Anticommuting sets for a compass model in a field on an infinite decorated chain of four sites per cell

Each site has a spin ½ with Pauli matrices X, Y, Z, and a string is a product of these. H is the sum of h over all shifts of the site numbers by multiples of 4. Enclose the ground-state energy per cell, e₀, for
  (a) h = −3Y₁Y₂ + X₁X₃ + 3Z₁Z₄ − 3Z₂Z₇ − 2X₁ − X₂ − X₃ − X₄
  (b) h = 3X₁X₂ + Y₁Y₃ + 3Z₁Z₄ + 3Z₂Z₇ − 2X₁ − X₂ − 2X₃ − X₄
  (c) h = −2Z₁Z₂ − 2Y₁Y₃ − X₁X₄ − X₂X₇ − X₁ − X₂ − X₃ − X₄

Bounds are rounded outwards (lower ones down, upper ones up). Percentages come from the rounded numbers as printed.

(a) Giving each term its own lowest eigenvalue, e₀ ≥ −15. After averaging the state over shifts, a string and its shifts have the same mean. These terms anticommute:
  Y₁Y₂ with X₁X₃, Z₁Z₄, Z₂Z₇, X₁, X₂
  X₁X₃ with Z₁Z₄
  Z₁Z₄ with X₁, X₄
  Z₂Z₇ with X₂, X₅X₇, X₇
A sum Σ aP of mutually anticommuting strings squares to Σ a², so it is at least −√(Σ a²). Splitting the terms into such groups,
  −2X₁ − 3Y₁Y₂ + 3Z₁Z₄ ≥ −√(4 + 9 + 9) = −√22
  X₅X₇ − 3Z₂Z₇ ≥ −√(1 + 9) = −√10
  −X₂ − X₃ − X₄ ≥ −3 (term by term)
and e₀ ≥ −3 − √10 − √22 ≥ −10.8527.

Putting a = ⟨P⟩ gives Σ⟨P⟩² ≤ 1 on any such set. These inequalities can be added with weights, even where the sets overlap. The weighted sets
  3 × {Y₁Y₂, X₁X₃, Z₁Z₄}
  8 × {Y₁Y₂, Z₁Z₄, X₁}
  3 × {Z₁Z₄, X₄}
  6 × {Y₁Y₂, Z₂Z₇, X₂}
  4 × {Z₂Z₇, X₇}
  1 × {Z₂Z₇, X₅X₇}
add up to 17⟨Y₁Y₂⟩² + 4⟨X₁X₃⟩² + 14⟨Z₁Z₄⟩² + 11⟨Z₂Z₇⟩² + 8⟨X₁⟩² + 6⟨X₂⟩² + 4⟨X₃⟩² + 3⟨X₄⟩² ≤ 25. By Cauchy–Schwarz, with each squared coupling divided by its coefficient in that sum,
  ⟨h⟩² ≤ 25·(9/17 + 1/4 + 9/14 + 9/11 + 4/8 + 1/6 + 1/4 + 1/3) = 114225/1309,
so e₀ ≥ −9.3414.

For an upper bound, take these blocks side by side (unnormalized, with Z = 1 on ↑), repeated every four sites:
  3|↑↑↑⟩ + 7|↑↑↓⟩ + 2|↑↓↑⟩ + 2|↑↓↓⟩ + 7|↓↑↑⟩ + 3|↓↑↓⟩ − |↓↓↓⟩ on sites 1, 2 and 4, with ⟨X₁⟩ = 16/25, ⟨X₂⟩ = 34/125, ⟨Z₂⟩ = 107/125, ⟨X₄⟩ = 92/125, ⟨Y₁Y₂⟩ = 54/125, ⟨Z₁Z₄⟩ = −79/125
  |↑⟩ on site 3, with ⟨X₃⟩ = 0, ⟨Z₃⟩ = 1
A term's mean is the product of its parts' means in the blocks. This gives ⟨h⟩ = −3·(54/125) + 3·(−79/125) − 3·(107/125) − 2·(16/25) − 34/125 − 92/125 = −8.048.

Hence −9.3414 ≤ e₀ ≤ −8.048, a gap of 16% of the trial energy's depth below the spectrum's mean (at 0). A ring of 12 sites gives −8.238 (uncertified).

(b) Term by term, e₀ ≥ −16. These terms anticommute:
  X₁X₂ with Y₁Y₃, Z₁Z₄, Z₂Z₇
  Y₁Y₃ with Z₁Z₄, X₁, X₃
  Z₁Z₄ with X₁, X₄
  Z₂Z₇ with X₂, Y₅Y₇, X₇
Grouping the terms,
  3X₁X₂ + Y₁Y₃ + 3Z₁Z₄ ≥ −√(9 + 1 + 9) = −√19
  −2X₇ + 3Z₂Z₇ ≥ −√(4 + 9) = −√13
  −2X₁ − X₂ − X₄ ≥ −4 (term by term)
and e₀ ≥ −4 − √13 − √19 ≥ −11.9645.

The weighted sets
  3 × {X₁X₂, Y₁Y₃, Z₁Z₄}
  4 × {Y₁Y₃, Z₁Z₄, X₁}
  2 × {Z₁Z₄, X₄}
  3 × {X₁X₂, Z₂Z₇}
  2 × {Z₂Z₇, X₂}
  4 × {Z₂Z₇, Y₅Y₇, X₇}
add up to 6⟨X₁X₂⟩² + 11⟨Y₁Y₃⟩² + 9⟨Z₁Z₄⟩² + 9⟨Z₂Z₇⟩² + 4⟨X₁⟩² + 2⟨X₂⟩² + 4⟨X₃⟩² + 2⟨X₄⟩² ≤ 18. By Cauchy–Schwarz,
  ⟨h⟩² ≤ 18·(9/6 + 1/11 + 9/9 + 9/9 + 4/4 + 1/2 + 4/4 + 1/2) = 1305/11,
so e₀ ≥ −10.8921.

For an upper bound, take these blocks side by side, repeated every four sites:
  3|↑↑⟩ + 5|↑↓⟩ + 5|↓↑⟩ + 3|↓↓⟩ on sites 1 and 4, with ⟨X₁⟩ = ⟨X₄⟩ = 15/17, ⟨Y₁⟩ = 0, ⟨Z₁Z₄⟩ = −8/17
  |↑↑⟩ + 2|↑↓⟩ − 2|↓↑⟩ − |↓↓⟩ on sites 2 and 7, with ⟨X₂⟩ = −4/5, ⟨X₇⟩ = 4/5, ⟨Y₇⟩ = 0, ⟨Z₂Z₇⟩ = −3/5
This gives ⟨h⟩ = 3·(15/17)·(−4/5) + 3·(−8/17) + 3·(−3/5) − 2·(15/17) + 4/5 − 2·(4/5) − 15/17 = −746/85 ≤ −8.7764.

Hence −10.8921 ≤ e₀ ≤ −8.7764, a gap of 24% of the trial energy's depth below the spectrum's mean (at 0). A ring of 12 sites gives −8.918.

(c) Term by term, e₀ ≥ −10. These terms anticommute:
  Z₁Z₂ with Y₁Y₃, X₁X₄, X₂X₇, X₁, X₂
  Y₁Y₃ with X₁X₄, X₁, X₃
  X₂X₇ with Y₅Y₇
Grouping the terms,
  −2Z₁Z₂ − 2Y₁Y₃ − X₁X₄ ≥ −√(4 + 4 + 1) = −3
  −X₁ − X₂ − X₃ − X₄ − X₂X₇ ≥ −5 (term by term)
and e₀ ≥ −8.

The weighted sets
  4 × {Z₁Z₂, X₂}
  5 × {Z₁Z₂, Y₁Y₃, X₁}
  4 × {Y₁Y₃, X₃}
  4 × {X₄}
  5 × {Z₁Z₂, Y₁Y₃, X₁X₄}
  2 × {Z₁Z₂, X₂X₇}
  2 × {X₂X₇, Y₅Y₇}
add up to 16⟨Z₁Z₂⟩² + 16⟨Y₁Y₃⟩² + 5⟨X₁X₄⟩² + 4⟨X₂X₇⟩² + 5⟨X₁⟩² + 4⟨X₂⟩² + 4⟨X₃⟩² + 4⟨X₄⟩² ≤ 26. By Cauchy–Schwarz,
  ⟨h⟩² ≤ 26·(4/16 + 4/16 + 1/5 + 1/4 + 1/5 + 1/4 + 1/4 + 1/4) = 247/5,
so e₀ ≥ −7.0286.

For an upper bound, take these blocks side by side, repeated every four sites:
  2|↑↑↑⟩ + 3|↑↑↓⟩ + |↑↓↑⟩ + 2|↑↓↓⟩ + 2|↓↑↑⟩ + |↓↑↓⟩ + 3|↓↓↑⟩ + 2|↓↓↓⟩ on sites 1, 2 and 3, with ⟨X₁⟩ = 7/9, ⟨X₂⟩ = ⟨X₃⟩ = 8/9, ⟨Y₁Y₃⟩ = ⟨Z₁Z₂⟩ = 4/9
  |↑⟩ + |↓⟩ on site 4, with ⟨X₄⟩ = 1
This gives ⟨h⟩ = −2·(4/9) − 2·(4/9) − 7/9 − (8/9)·(8/9) − 7/9 − 8/9 − 8/9 − 1 = −559/81 ≤ −6.9012.

Hence −7.0286 ≤ e₀ ≤ −6.9012, a gap of 1.8% of the trial energy's depth below the spectrum's mean (at 0). A ring of 12 sites gives −6.910.